6 to 45 fermions held together by a Gaussian well

N identical fermions move in the three-dimensional continuum at zero total momentum, with H = Σpᵢ²/2m + Σv(rᵢⱼ) over all pairs and v(r) = −4 exp(−r²). Units are ħ = m = 1. They have four spin states. Bound the bottom E of the spectrum when these hold 2 + 2 + 1 + 1, 4 + 4 + 3 + 2, 8 + 6 + 6 + 5 or 15 + 15 + 10 + 5 particles.

Bounds are rounded outwards (lower ones down, upper ones up), with each boson energy in the summary rounded up. Gaps come from the printed numbers.

Pairs. At zero total momentum H is the sum over pairs of ap² + v with a = 2/N (Hall–Post), so an even pair is above that operator's lowest even level, and an odd pair above its lowest odd one (0 if there is none). Even pairs outnumber odd ones by at most Σ(column − row) over the Young diagram whose columns are the spin populations.
Stars. H is also half the sum, over each choice of a central particle, of the others moving independently around it in ap² + v with a = 1/(N − 1) (Lévy-Leblond). They must fill its levels by Pauli's rule. Let Fₙ be the sum of the lowest n states; labels such as 1p count the levels within a partial wave. A spin state with n particles then contributes [(N − n)Fₙ + nFₙ₋₁]/2.
Upper bounds come from determinants of oscillator orbitals, the lowest being exp(−r²/2s), filled in the order x, y, z, xx, xy, xz, yy, …. With Q quanta, their internal kinetic energy is (Q + (3/2)(N − 1))/2s, and their potential energy is a sum of Talmi integrals Iₖ, the means of v in the densities r²ᵏ exp(−r²/2s). As v is concave in r², any tangent α + λr² lies above it, and that solvable problem bounds E from the same side (envelope theory).

N = 2 + 2 + 1 + 1. At a = 1/3 the even and odd levels are at least −1.208 and 0. The diagram gives 5, so at least 5 of the 15 pairs are odd, and E ≥ 10 × (−1.208) + 5 × 0 ≥ −12.08. At a = 1/5 the lowest states are at or above −1.713 (1s) and −0.514 (1p ×3), so E ≥ 4 F₂ + 7 F₁ = 4 × (−2.227) + 7 × (−1.713) ≥ −20.90. The determinant has Q = 2 and ⟨H⟩ = 4.75/s + (39/4)I₀ + (9/2)I₁ + (3/4)I₂. At s = 0.281, I₀, I₁, … ≈ −2.04898, −1.31177, −0.839801, so ⟨H⟩ ≈ 16.904 − 26.510 and E ≤ −9.60. The tangent at r = 0.912 has α ≈ −3.189 and λ ≈ 1.741, so E ≤ 15α + 9.5√(12λ) ≤ −4.41.

N = 4 + 4 + 3 + 2. At a = 2/13 the even and odd levels are at least −1.949 and −0.821. The diagram gives 0, so at least 39 of the 78 pairs are odd, and E ≥ 39 × (−1.949) + 39 × (−0.821) ≥ −108.1. At a = 1/12 the lowest states are at or above −2.430 (1s) and −1.503 (1p ×3), so E ≥ 9 F₄ + 9 F₃ + 7 F₂ + F₁ = 9 × (−6.939) + 9 × (−5.436) + 7 × (−3.933) + 1 × (−2.430) ≥ −141.4. The determinant has Q = 9 and ⟨H⟩ = 13.5/s + (127/4)I₀ + 34I₁ + (49/4)I₂. At s = 0.155, I₀, I₁, … ≈ −2.6678, −2.0365, −1.5546, so ⟨H⟩ ≈ 87.10 − 172.99 and E ≤ −85.8. The tangent at r = 0.771 has α ≈ −3.5197 and λ ≈ 2.2075, so E ≤ 78α + 27√(26λ) ≤ −69.9.

N = 8 + 6 + 6 + 5. At a = 2/25 the even and odd levels are at least −2.458 and −1.545. The diagram gives −35, so on average at least 167.5 of the 300 pairs are odd, and E ≥ 132.5 × (−2.458) + 167.5 × (−1.545) ≥ −584.5. At a = 1/24 the lowest states are at or above −2.856 (1s), −2.150 (1p ×3), −1.559 (2s) and −1.494 (1d ×5), so E ≥ 8.5 F₈ + 4 F₇ + 19 F₆ + 16 F₅ + 2.5 F₄ = 8.5 × (−15.347) + 4 × (−13.853) + 19 × (−12.359) + 16 × (−10.865) + 2.5 × (−9.306) ≥ −617.8. The determinant has Q = 30 and ⟨H⟩ = 33/s + (5581/64)I₀ + (1027/8)I₁ + (817/32)I₂ + 40I₃ + (1209/64)I₄. At s = 0.104, I₀, I₁, … ≈ −3.01273, −2.49398, −2.06455, −1.70907, −1.41479, so ⟨H⟩ ≈ 317.31 − 730.68 and E ≤ −413.3. The tangent at r = 0.706 has α ≈ −3.641 and λ ≈ 2.430, so E ≤ 300α + 66√(50λ) ≤ −364.8.

N = 15 + 15 + 10 + 5. At a = 2/45 the even and odd levels are at least −2.821 and −2.096. The diagram gives −215, so on average at least 602.5 of the 990 pairs are odd, and E ≥ 387.5 × (−2.821) + 602.5 × (−2.096) ≥ −2356. At a = 1/44 the lowest states are at or above −3.139 (1s), −2.596 (1p ×3), −2.113 (2s), −2.077 (1d ×5), −1.646 (2p ×3) and −1.587 (1f ×7), so E ≥ 30 F₁₅ + 15 F₁₄ + 17.5 F₁₀ + 5 F₉ + 20 F₅ + 2.5 F₄ = 30 × (−31.537) + 15 × (−29.950) + 17.5 × (−23.425) + 5 × (−21.348) + 20 × (−13.040) + 2.5 × (−10.927) ≥ −2201. The determinant has Q = 80 and ⟨H⟩ = 73/s + ⟨V⟩. At s = 0.0738, ⟨H⟩ ≈ 989 − 2565 and E ≤ −1576. The tangent at r = 0.659 has α ≈ −3.716 and λ ≈ 2.591, so E ≤ 990α + 146√(90λ) ≤ −1449.

Summary. The first bound puts every pair in the even level. The gap is between the best lower bound and the upper one, relative to the size of the lower bound.
N | no Pauli rule | parity | stars | upper bound | gap
2 + 2 + 1 + 1 | −18.12 | −12.08 | −20.90 | −9.60 | 21% (parity)
4 + 4 + 3 + 2 | −152.1 | −108.1 | −141.4 | −85.8 | 21% (parity)
8 + 6 + 6 + 5 | −737.4 | −584.5 | −617.8 | −413.3 | 29% (parity)
15 + 15 + 10 + 5 | −2793 | −2356 | −2201 | −1576 | 28% (stars)
Subtracting the energy of a Gaussian state of as many bosons proves that antisymmetry costs at least −12.08 + 17.70 = 5.62 for N = 6, −108.1 + 151.3 = 43.2 for N = 13, −584.5 + 736.4 = 151.9 for N = 25 and −2201 + 2791 = 590 for N = 45.